The magnetization curve of a spin-(½, 1, ½, ½) Heisenberg strip with four sites, one square and two hexagons per cell

Each cell n ∈ ℤ has spins aₙ, bₙ, cₙ and dₙ of lengths ½, 1, ½ and ½ (ħ = 1), and

H = H₀ − h Sᶻ_total, with H₀ = Σₙ [aₙ·bₙ − aₙ·cₙ − bₙ·bₙ₊₁ + cₙ·dₙ + cₙ·cₙ₊₁ + dₙ·aₙ₊₁].

Bound M, the ground state's Sᶻ per cell, for h ≥ 0.

Bounds on energies, M and h are rounded outwards (lower ones down, upper ones up). Widths come from the printed bounds.

Let e(h) be the ground-state energy per cell. At h = 1.6, the translates of

K = a₂·b₂ − a₂·c₂ − b₁·b₂ + c₁·d₁ + c₁·c₂ + d₁·a₂ − 1.6 aᶻ₂ + 0.25 bᶻ₁ − 1.85 bᶻ₂ − cᶻ₁ − 0.6 cᶻ₂ − 1.6 dᶻ₁

add up to H. The lowest sectors of K begin at −4.360 for total Sᶻ = 1 (30 states), −4.6363 for 2 (17), −4.468 for 3 (6) and −4 for 4 (1). So e(1.6) ≥ −4.637.

Below, L ≤ e comes in the same way from clusters of up to nine spins, with the best added operator that cancels between translates. These are separate certificates, which are not printed, and L(1.6) = −4.408 improves on the bound from K. A matrix-product state with ⟨H₀⟩ ≤ ε and magnetization m (both rounded safely) gives e ≤ U = ε − hm, rounded up. Reversing all spins shows that M ≥ 0 for h > 0. A ground state at h is a trial state at h′, so (h′ − h)M ≤ U(h) − L(h′), and the best h′ on each side gives the last column. A cluster certificate proves M = 2.5 for h > 2.288.

h | ε | m | U | L | proved M
0 | −2.7564 | 0.4999 | −2.7564 | −2.847 | within ±0.96
0.2 | −2.7348 | 0.7848 | −2.8917 | −2.972 | 0.22 to 1.06
0.4 | −2.7047 | 0.8886 | −3.0601 | −3.143 | 0.53 to 1.11
0.6 | −2.6732 | 0.9524 | −3.2446 | −3.332 | 0.68 to 1.15
0.8 | −2.64 | 1 | −3.44 | −3.53 | 0.78 to 1.21
1 | −2.6073 | 1.0357 | −3.643 | −3.734 | 0.83 to 1.28
1.2 | −2.5587 | 1.0798 | −3.8544 | −3.944 | 0.88 to 1.39
1.4 | −2.487 | 1.1348 | −4.0757 | −4.162 | 0.93 to 1.61
1.6 | −1.9313 | 1.5 | −4.3313 | −4.408 | 1.00 to 1.93
1.8 | −1.4901 | 1.7529 | −4.6453 | −4.719 | 1.20 to 2.22
2 | −0.5699 | 2.2401 | −5.0501 | −5.101 | 1.65 to 2.38
2.2 | −0.3305 | 2.3536 | −5.5084 | −5.531 | 2.03 to 2.46
2.4 | 0 | 2.5 | −6 | −6 | 2.5

The trial magnetization rises at every step of this grid until it saturates.

At h = 1.2, the rows 0.4 and 1.6 give (−3.143 + 3.8544)/0.8 ≤ M ≤ (−3.8544 + 4.408)/0.4. That interval depends on the cluster (a run of sites in the order a₁, b₁, c₁, d₁, a₂, …) as follows. The row b₁…c₂ beats the −4.637 of K on the same cluster, because K has only simple weights and no other added operator.

best of up to three clusters of each length, by the sum of both L | L(0.4) | L(1.6) | M(1.2) | width, as a part of saturation | time
b₁…c₂ | −3.357 | −4.615 | 0.62 to 1.91 | 52% | 0.3 s
a₁…c₂ | −3.356 | −4.55 | 0.62 to 1.74 | 45% | 0.5 s
c₁…b₃ | −3.334 | −4.534 | 0.65 to 1.70 | 42% | 2 s
first table (up to 9 spins) | −3.143 | −4.408 | 0.88 to 1.39 | 20% | 9 s

The rounded table can't prove an exactly flat plateau, but it limits how wide one can be. A state of magnetization M has ⟨H₀⟩ ≥ L + hM for every row of the first table. To be a ground state it must lie at or below every trial energy, which is possible only between the fields listed here for chosen values of M.

M | ⟨H₀⟩ ≥ | lowest h | highest h
1/2 | −2.847 | 0 | (−2.7047 + 2.847)/(0.8886 − 0.5) ≤ 0.37
3/2 | −2.008 | (−2.008 + 2.487)/(1.5 − 1.1348) ≥ 1.31 | (−0.5699 + 2.008)/(2.2401 − 1.5) ≤ 1.95